Bounds from concavity in the extended Hubbard model on the chain at n = 1

Spin-½ electrons move on an infinite one-dimensional lattice. The bonds are j–(j+1). Each site has two bonds.

  H = Σ_bonds [−t T_ij + V q_i q_j] + Σ_sites (U/2) q_i²,

with T_ij = Σ_σ (c†_iσ c_jσ + h.c.) and q_i = n_i − 1. Here t = 1, V = 2 and U = 5. There is n = 1 electron per site, and e is the ground-state energy per site. What do energy bounds at other values of U prove about w = ⟨∂H/∂U⟩ per site, in any ground state at U = 5?

Bounds on e and w are rounded outwards (lower ones down, upper ones up). Gaps come from the printed numbers.

Here w = 0.5⟨q_i²⟩, averaged over equivalent terms. The ground state at U = 5 is a trial state at any other U, so e(U) ≤ e(5) + (U − 5)w. A lower bound at a larger U therefore limits w from below, and one at a smaller U from above.

Lower bounds come from Anderson's argument. In a symmetry-averaged state equivalent terms have equal means, so one cell of H has the same mean as any cluster operator h with the same total coefficient for each type of term. That mean is at least the lowest level of h over all particle numbers. The coefficients are optimized on the sites 0 1 2 3, and then on 0 1 2 3 4 5 6 7, there with T_ij and S_i·S_j allowed on further pairs (S_i the spin at i), in 7 s a point. Upper bounds are from matrix-product states of bond dimension up to 56. The gap between the two is given relative to the energy that the upper bound gains over uncorrelated sites, filled at random so as to minimize just the on-site terms. These have energy 0.

At U = 5, with sites numbered from 1 as listed, the coefficients on four sites round to
  h = −0.5(T_12 + T_34)/2 − 0.5 T_23 + 0.3(q_1² + q_4²)/2 + 2.2(q_2² + q_3²)/2 + (q_1 q_2 + q_3 q_4)/2 + q_2 q_3.
With 0, 1, 2, … electrons the lowest levels are about 4.50, 1.37, −0.36, −0.66, −0.836, −0.66, −0.36, 1.37, 4.50. The proved minimum gives e ≥ −0.8361.

At U = 10, the coefficients on four sites round to
  h = −0.5(T_12 + T_34)/2 − 0.5 T_23 + 0.19(q_1² + q_4²)/2 + 4.81(q_2² + q_3²)/2 + (q_1 q_2 + q_3 q_4)/2 + q_2 q_3.
The levels are about 7.00, 2.58, −0.11, −0.25, −0.374, −0.25, −0.11, 2.58, 7.00. The proved minimum gives e ≥ −0.3741.

The table's other lower bounds, including all those on 8 sites, come from separate certificates that are not shown. Unless stated otherwise, what follows uses the better lower bound in each row.
U | lower bound, 4 sites | lower bound, 8 sites | upper bound | gap
0 | −2.3991 | −2.3280 | – | –
1.25 | −1.8875 | −1.7839 | – | –
2.5 | −1.4461 | −1.2956 | −1.2746 | 1.6%
3.75 | −1.0942 | −0.9271 | – | –
5 | −0.8361 | −0.6976 | −0.6712 | 3.9%
7.5 | −0.5289 | −0.4545 | – | –
10 | −0.3741 | −0.3316 | −0.3249 | 2.1%
15 | −0.2318 | −0.2121 | – | –
20 | −0.1673 | −0.1550 | – | –

The chords from U = 5 are:
  to 0: w ≤ (−0.6712 + 2.3280)/5 ≤ 0.332
  to 1.25: w ≤ (−0.6712 + 1.7839)/3.75 ≤ 0.297
  to 2.5: w ≤ (−0.6712 + 1.2956)/2.5 ≤ 0.250
  to 3.75: w ≤ (−0.6712 + 0.9271)/1.25 ≤ 0.205
  to 7.5: w ≥ (−0.4545 + 0.6712)/2.5 ≥ 0.086
  to 10: w ≥ (−0.3316 + 0.6712)/5 ≥ 0.067
  to 15: w ≥ (−0.2121 + 0.6712)/10 ≥ 0.045
  to 20: w ≥ (−0.1550 + 0.6712)/15 ≥ 0.034
So 0.086 ≤ w ≤ 0.205, from U = 7.5 and 3.75. The trial state has 0.129 (uncertified). With four sites the range is 0.059 to 0.310.

At U = 2.5 the best chords go to 3.75 and 1.25: w ≥ (−0.9271 + 1.2746)/1.25 ≥ 0.278 and w ≤ (−1.2746 + 1.7839)/1.25 ≤ 0.408, against 0.374 in the trial state.
At U = 10 the best chords go to 15 and 7.5: w ≥ (−0.2121 + 0.3249)/5 ≥ 0.022 and w ≤ (−0.3249 + 0.4545)/2.5 ≤ 0.052, against 0.036 in the trial state.
Thus w falls by at least 0.226 from U = 2.5 to 10. Concavity also fills in the table: e(6.25) is at least the average of −0.6976 and −0.4545, so at least −0.5761, and at most −0.6712 + 1.25 × (0.205) ≤ −0.4149.